Moment hierarchy for a compass–Heisenberg-type model on the triangle-decorated tungsten carbide net, K = (1, 1, 1), J = 1

Spins 1/2 with Pauli matrices σ = (X, Y, Z) sit on the infinite tungsten carbide net with an extra site joined to both ends of every bond. Its 3D cell has eight sites (A1, A2, B1 to B6), and A2(−1,0,0) is A2 shifted by (−1,0,0) cells. Each cell's 18 bonds form three symmetry classes:
class 1, K₁ = 1: x-bonds A1–A2, A1–A2(−1,0,0), A1–A2(0,1,0); y-bonds A1–A2(0,0,1), A1–A2(−1,0,1), A1–A2(0,1,1) (original bonds, making a connected net)
class 2, K₂ = 1: z-bonds A1–B1, A1–B5(−1,0,0), A1–B6(0,1,0), A2–B2(0,0,−1), A2–B3, A2–B4 (making three-arm stars)
class 3, K₃ = 1: x-bonds A2–B1, A2–B5, A2–B6; y-bonds A1–B2, A1–B3(−1,0,1), A1–B4(0,1,1) (making three-arm stars)
H = Σ K σᵞᵢσᵞⱼ + J Σ σᵢ·σⱼ counts each bond once, with J = 1. Here γ is the bond's own axis. Bound the ground-state energy per site, e.

Bounds and proved ranges are rounded outwards (lower ends down, upper ends up). Gaps and percentages come from the printed numbers.

Let k₁, k₂, k₃ be the means of ⟨σᵞσᵞ⟩ over each class and c₁, c₂, c₃ those of ⟨σ·σ⟩ over each class. Then e = 0.75 k₁ + 0.75 k₂ + 0.75 k₃ + 0.75 c₁ + 0.75 c₂ + 0.75 c₃. A symmetry that permutes the bonds' axes permutes X, Y and Z with them, by a rotation that includes time reversal if the permutation is odd. One bond is diagonal in Bell states, with levels −4, 0, 2, 2. Term by term, e ≥ −(9/4) × 4 = −9.0000.

Any state bounds e from above. These repeat a unit along the given cell vectors, perhaps with commuting or disjoint gates on top, so that interval arithmetic can evaluate them on the infinite lattice.
optimized unit | repeated by | e ≤
eight unentangled spins | (1,0,0) (0,1,0) (0,0,1) | −1.9689
eight spins with 18 commuting gates exp(−iθSᶻSᶻ), one a bond, in local axes | (1,0,0) (0,1,0) (0,0,1) | −2.2447
one 16-site cluster | (1,1,−1) (1,0,0) (0,1,1) | −2.1927
one 16-site cluster joined by three 4-site gates | (1,1,−1) (1,0,0) (0,1,1) | −2.2934

The matrix ⟨P†Q⟩ over any list of operators is positive semidefinite in every state. A ground state averaged over symmetries keeps its energy, so entries can be equated under translations and 12 point operations, and many vanish or coincide by spin symmetries and time reversal. Optimizing over the remaining entries, or moments, is a semidefinite program, whose dual certificate is verified in interval arithmetic. Lists are centred on A1 and B1, with 1 included, and reach is the sum of an operator's sites' distances from the centre, in bonds. For example, with A1, A2, A2(0,0,1), B1 as sites 0 to 3, the matrix's real part includes
P \ Q | X₀ | X₁ | X₂ | iZ₀Y₂ | iZ₀Y₃
X₀ | 1 | k₁ | ⟨X₀X₂⟩ | k₁ | ⟨Y₀Y₃⟩
X₁ | k₁ | 1 | ⟨X₁X₂⟩ | 0 | 0
X₂ | ⟨X₀X₂⟩ | ⟨X₁X₂⟩ | 1 | −⟨Z₀Z₂⟩ | 0
iZ₀Y₂ | k₁ | 0 | −⟨Z₀Z₂⟩ | 1 | ⟨Y₂Y₃⟩
iZ₀Y₃ | ⟨Y₀Y₃⟩ | 0 | 0 | ⟨Y₂Y₃⟩ | 1

rung | operators added (how many at each centre) | moments | e ≥ | relative gap to −2.2934 | seconds
1 | X, Y, Z to reach 1 (39+9); H's own bond strings to reach 1 (36+6) | 48 | −2.8913 | 26% | <0.1
2 | X, Y, Z to reach 2 (189+69); H's own bond strings to reach 2 (54+9) | 507 | −2.8912 | 26% | 0.2
3 | other Pauli strings on bonds to reach 2 (108+18) | 693 | −2.6890 | 17% | 0.4
4 | X, Y, Z to reach 3 (585+297) | 1578 | −2.6667 | 16% | 4

Starting from rung 3's −2.6890, each group of operators is either dropped or extended by one shell, and the extensions' gains were used to choose rung 4:
operators | e ≥ if dropped | next reach (how many) | moments | e ≥ if extended
X, Y, Z | −2.8912 | 3 (585+297) | 1578 | −2.6667
H's own bond strings | −2.6890 | 3 (234+69) | 2796 | −2.6890
other Pauli strings on bonds | −2.8912 | not run | – | –
Of the extensions that were run, that of X, Y, Z gains most, 0.0223 or 5.6% of that rung's gap.

Rung 4 raises the −9.0000 found by hand to −2.6667, with a separate certificate that isn't printed. So −2.6667 ≤ e ≤ −2.2934, which is 0.3245 to 0.6978 below the unentangled state's −1.9689. Minimizing and maximizing a mean under rung 3 and e ≤ −2.2934 bounds it too.
symmetry-averaged mean | rung 4, uncertified | best trial state | proved range
k₁ | −0.229 | −0.162 | −0.546 to 0.272
k₂ | −0.450 | −0.465 | −0.862 to 0.063
k₃ | −0.466 | −0.470 | not run
c₁ | −0.349 | −0.052 | not run
c₂ | −0.892 | −0.700 | not run
c₃ | −1.170 | −1.209 | −1.710 to 0.225

At other values of J, rung 3 and a state with commuting gates, its repeating unit and angles chosen afresh for each row, give these bounds, beside some of the rung's uncertified means:
J | e ≥ | e ≤ | relative gap | c₁ | c₂ | c₃
0.25 | −1.4305 | −1.3050 | 9.6% | −0.64 | −0.13 | −1.09
0.5 | −1.8136 | −1.5985 | 13% | −0.48 | −0.52 | −1.18
0.75 | −2.2399 | −1.9121 | 17% | −0.41 | −0.75 | −1.18
1.25 | −3.1493 | −2.5998 | 21% | −0.38 | −0.94 | −1.15
1.5 | −3.6154 | −2.9649 | 22% | −0.37 | −0.98 | −1.14
2 | −4.5567 | −3.7058 | 23% | −0.37 | −1.03 | −1.12